13 repelling beads joined by 18 springs

Classical beads a to m move in a plane. Each of the springs ab, ag, ak, am, bc, bd, bi, de, dj, dm, ef, ei, el, fg, fj, fk, gh, gi has the energy r²/2, and each of the 78 pairs of beads adds −ln r, r being their distance. Springs can cross. Enclose the lowest energy E₀.

Bounds are rounded outwards (lower ones down, upper ones up), the best c down, and energies in other dimensions up. Unless stated otherwise, gaps come from the printed bounds, and shares of the gap are rounded so that they add up.

For any w > 0, −ln r ≥ m(w) − wr²/2 with m = (1 + ln w)/2, and equality at w = 1/r². Giving each pair a weight w leaves Σ m(w) plus a quadratic form in the positions, with the matrix Ω = L − L(w), where L is the springs' graph Laplacian and L(w) that of the weights. So Ω ⪰ 0 proves E₀ ≥ Σ m(w).

Equal weights. The degrees are 4, 4, 1, 4, 4, 4, 4, 1, 3, 2, 2, 1, 2, and det(λ − L) = λ(λ − 2)(λ³ − 12λ² + 39λ − 26)(λ⁴ − 11λ³ + 39λ² − 50λ + 19)². Its lowest nonzero root, 0.66134, must cover the eigenvalue 13w of L(w), so w = 0.05087 (rounded down) and E₀ ≥ −77.17.

Paths. There are 18, 30, 24, 6 pairs at graph distances D = 1, 2, 3, 4. Try w = c/D². By Cauchy–Schwarz a pair's r² is at most D times the sum of r² along a shortest path, so it loads each spring there by c/D, shared equally among such paths. The loads, divided by c, are
bc el gh: 1 + 3/2 + 5/3 + 3/4 = 4.9167
ab ag bd de ef fg: 1 + 4/2 + (13/3)/3 + (4/3)/4 = 4.7778
bi ei gi: 1 + 3/2 + (11/3)/3 + (5/3)/4 = 4.1389
ak am dj dm fj fk: 1 + 3/2 + (10/3)/3 + (1/3)/4 = 3.6944
Loads up to 1 keep Ω ⪰ 0, so c ≈ 0.2034. The unrounded c gives m ≈ −0.2963, −0.9895, −1.3949, −1.6826 and E₀ ≥ −78.60. Testing Ω directly allows c = 0.2885, for −64.96.

Free weights. E is convex in the Gram matrix of the beads, so its minimum in 12 dimensions is easy to find, and its unrounded distances give the best w, here rounded down.
pairs | D | r | w | m | r in 2D
ab ag bd de ef fg | 1 | 2.162 | 0.213 | −0.2732 | 1.37–2.46
ak am dj dm fj fk | 1 | 1.869 | 0.286 | −0.1259 | 1.37–2.37
bc el gh | 1 | 2.367 | 0.178 | −0.3630 | 2.41–2.45
bi ei gi | 1 | 2.016 | 0.246 | −0.2012 | 1.86–2.39
ac ah cd dl fh fl | 2 | 4.230 | 0.0558 | −0.9430 | 3.49–4.60
ad af df | 2 | 2.448 | 0.166 | −0.3979 | 2.75–2.76
ai di fi | 2 | 2.528 | 0.156 | −0.4289 | 1.18–2.07
be bg eg | 2 | 3.243 | 0.0951 | −0.6764 | 3.21–4.10
bj bk ek em gj gm | 2 | 3.885 | 0.0662 | −0.8575 | 2.74–4.37
bm ej gk | 2 | 2.377 | 0.176 | −0.3686 | 1.26–1.31
ci hi il | 2 | 4.044 | 0.0611 | −0.8976 | 4.26–4.83
jk jm km | 2 | 2.913 | 0.117 | −0.5728 | 2.80–4.08
ae bf dg | 3 | 3.552 | 0.0792 | −0.7679 | 3.57–3.93
aj dk fm | 3 | 3.259 | 0.0941 | −0.6817 | 3.62–3.68
bh bl ce cg eh gl | 3 | 5.319 | 0.0353 | −1.1719 | 5.22–6.51
cj ck hj hm kl lm | 3 | 6.080 | 0.027 | −1.3060 | 4.75–6.73
cm hk jl | 3 | 4.074 | 0.0602 | −0.9050 | 2.98–3.23
ij ik im | 3 | 3.542 | 0.0797 | −0.7647 | 1.75–2.64
al cf dh | 4 | 5.918 | 0.0285 | −1.2789 | 6.01–6.33
ch cl hl | 4 | 6.996 | 0.0204 | −1.4461 | 6.71–8.81
Ω has the diagonal 2.201, 2.502, 0.395, 2.201, 2.502, 2.201, 2.502, 0.395, 1.372, 0.598, 0.598, 0.395, 0.598, and exact elimination finds only the positive pivots 2.20, 2.22, 0.104, 1.52, 2.20, 1.81, 1.94, 0.04, 0.04, 0.02, 0.007, 0.001. So E₀ ≥ −57.32. Weights of 14 digits (0.02 s) give −57.24, and with the best of 150 descents in 2D,
−57.24 ≤ E₀ ≤ −53.25.

Relative to the spring energy, which the virial theorem fixes at 39, the gap is 61% with equal weights, 65% with paths, 30% with the best c and 10% with free weights. The relaxed optimum spans 3 dimensions (numerically), with Σx² = 37.0, 37.0, 21.2 along its principal axes. The trial has Σx² = 57.9, 40.8. Of the gap, from unrounded values, 5.6% is the quadratic form Ω, and the tangents lose 94.4%, led by the rows of bm (19.7%), ai (13.7%) and ij (13.3%). The best energies found in 1D (−36.28) and in 3D (−57.23) obey the same bound.